Five strictly correlated electrons in a row of two model atoms

On a continuous line, the density ρ is a sum of normalized peaks, with weights 2 for exp(−2|x|) and 3 for exp(−2|x − 2|). Pairs at distance d repel with w = 1/d. V is the least mean repulsion of any plan, a joint distribution of the five positions with density ρ.

Bounds on the repulsion are rounded outwards (lower ones down, upper ones up), but the terms of a sum to the nearest. Gaps come from the printed numbers.

Let N(x) be the mean number to the left of x. For falling, convex w, Seidl's plan is optimal (Colombo, De Pascale and Di Marino): draw t uniformly from (0, 1), and put the electrons where N(x) = t, t + 1, t + 2, t + 3 and t + 4. It keeps the count in every interval as steady as whole numbers allow. Here the electrons' territories meet at x = −0.01, 0.90, 1.81 and 2.21.

To bound its energy, cut t into K equal slices. Since w is convex, a pair's mean repulsion in a slice is at least w at its mean distance (Jensen), and at most the chord of w there, drawn across all distances that the positions' ranges allow (w at the least, if they are unbounded). For K = 5, with the chords from unrounded positions:
t | ranges of the positions | mean positions | repulsion ≥ | ≤
0 to 0.2 | −∞ to −0.82, −0.01 to 0.09, 0.90 to 1.18, 1.81 to 1.90, 2.21 to 2.32 | −1.318, 0.037, 1.045, 1.855, 2.263 | 0.738 + 0.423 + 0.315 + 0.279 + 0.992 + 0.550 + 0.449 + 1.235 + 0.821 + 2.451 ≥ 8.25 | 9.33
0.2 to 0.4 | −0.82 to −0.47, 0.09 to 0.22, 1.18 to 1.41, 1.90 to 1.97, 2.32 to 2.46 | −0.6251, 0.1537, 1.3021, 1.9359, 2.3888 | 1.284 + 0.519 + 0.390 + 0.332 + 0.871 + 0.561 + 0.447 + 1.578 + 0.920 + 2.208 ≥ 9.11 | 9.53
0.4 to 0.6 | −0.47 to −0.27, 0.22 to 0.39, 1.41 to 1.58, 1.97 to 2.04, 2.46 to 2.67 | −0.363, 0.301, 1.496, 2.006, 2.559 | 1.506 + 0.538 + 0.422 + 0.342 + 0.837 + 0.587 + 0.443 + 1.961 + 0.941 + 1.808 ≥ 9.38 | 9.79
0.6 to 0.8 | −0.27 to −0.13, 0.39 to 0.61, 1.58 to 1.71, 2.04 to 2.12, 2.67 to 3.01 | −0.1936, 0.4951, 1.6436, 2.0781, 2.8204 | 1.452 + 0.544 + 0.440 + 0.332 + 0.871 + 0.632 + 0.430 + 2.301 + 0.850 + 1.347 ≥ 9.19 | 9.63
0.8 to 1 | −0.13 to −0.01, 0.61 to 0.90, 1.71 to 1.81, 2.12 to 2.21, 3.01 to ∞ | −0.067, 0.752, 1.760, 2.162, 3.514 | 1.221 + 0.547 + 0.449 + 0.279 + 0.992 + 0.709 + 0.362 + 2.488 + 0.570 + 0.740 ≥ 8.35 | 9.57

Averaging over the slices, with the last upper bound standing for V in gap/V:
K | V ≥ | V ≤ | gap/V | time
1 | 8.32 | no bound | – | 0.01 s
2 | 8.67 | 13.38 | 53% | 0.01 s
5 | 8.856 | 9.570 | 8.0% | 0.03 s
20 | 8.911 | 8.973 | 0.70% | 0.09 s
100 | 8.9165 | 8.9215 | 0.056% | 0.5 s
500 | 8.91705 | 8.91758 | 0.0059% | 2 s

The dual certificate is the Kantorovich potential u, whose slope at x is the leftward force from the other electrons when one is at x. With u(−∞) = 0, uncertified and from unrounded positions:
x | ρ | N(x) | the others | u′ | u
−2 | 0.038 | 0.019 | 0.0, 0.9, 1.8, 2.2 | 0.49 | 1.35
−1.5 | 0.10 | 0.051 | 0.0, 1.0, 1.8, 2.2 | 0.76 | 1.65
−1 | 0.28 | 0.139 | 0.1, 1.1, 1.9, 2.3 | 1.33 | 2.16
−0.5 | 0.76 | 0.378 | 0.2, 1.4, 2.0, 2.4 | 2.57 | 3.10
0 | 2.1 | 1.027 | −1.8, 0.9, 1.8, 2.2 | 1.33 | 4.40
0.5 | 0.89 | 1.707 | −0.2, 1.6, 2.1, 2.8 | −0.78 | 4.13
1 | 0.68 | 2.068 | −1.4, 0.0, 1.8, 2.2 | 0.84 | 4.18
1.5 | 1.2 | 2.502 | −0.4, 0.3, 2.0, 2.6 | 3.80 | 5.23
2 | 3.0 | 3.482 | −0.4, 0.3, 1.5, 2.5 | −0.79 | 7.24
2.5 | 1.1 | 4.441 | −0.4, 0.3, 1.4, 2.0 | −5.01 | 4.46
3 | 0.41 | 4.795 | −0.1, 0.6, 1.7, 2.1 | −2.15 | 2.80
3.5 | 0.15 | 4.924 | −0.1, 0.8, 1.8, 2.2 | −1.12 | 2.02
4 | 0.056 | 4.972 | 0.0, 0.9, 1.8, 2.2 | −0.68 | 1.58
4.5 | 0.020 | 4.990 | 0.0, 0.9, 1.8, 2.2 | −0.45 | 1.31

Moving the peaks, with their shapes fixed (K = 200):
centres | V ≥ | V ≤
0, 1 | 12.5147 | 12.5169
0, 1.5 | 10.2966 | 10.2987
0, 3 | 7.5221 | 7.5238
0, 4 | 6.8963 | 6.8980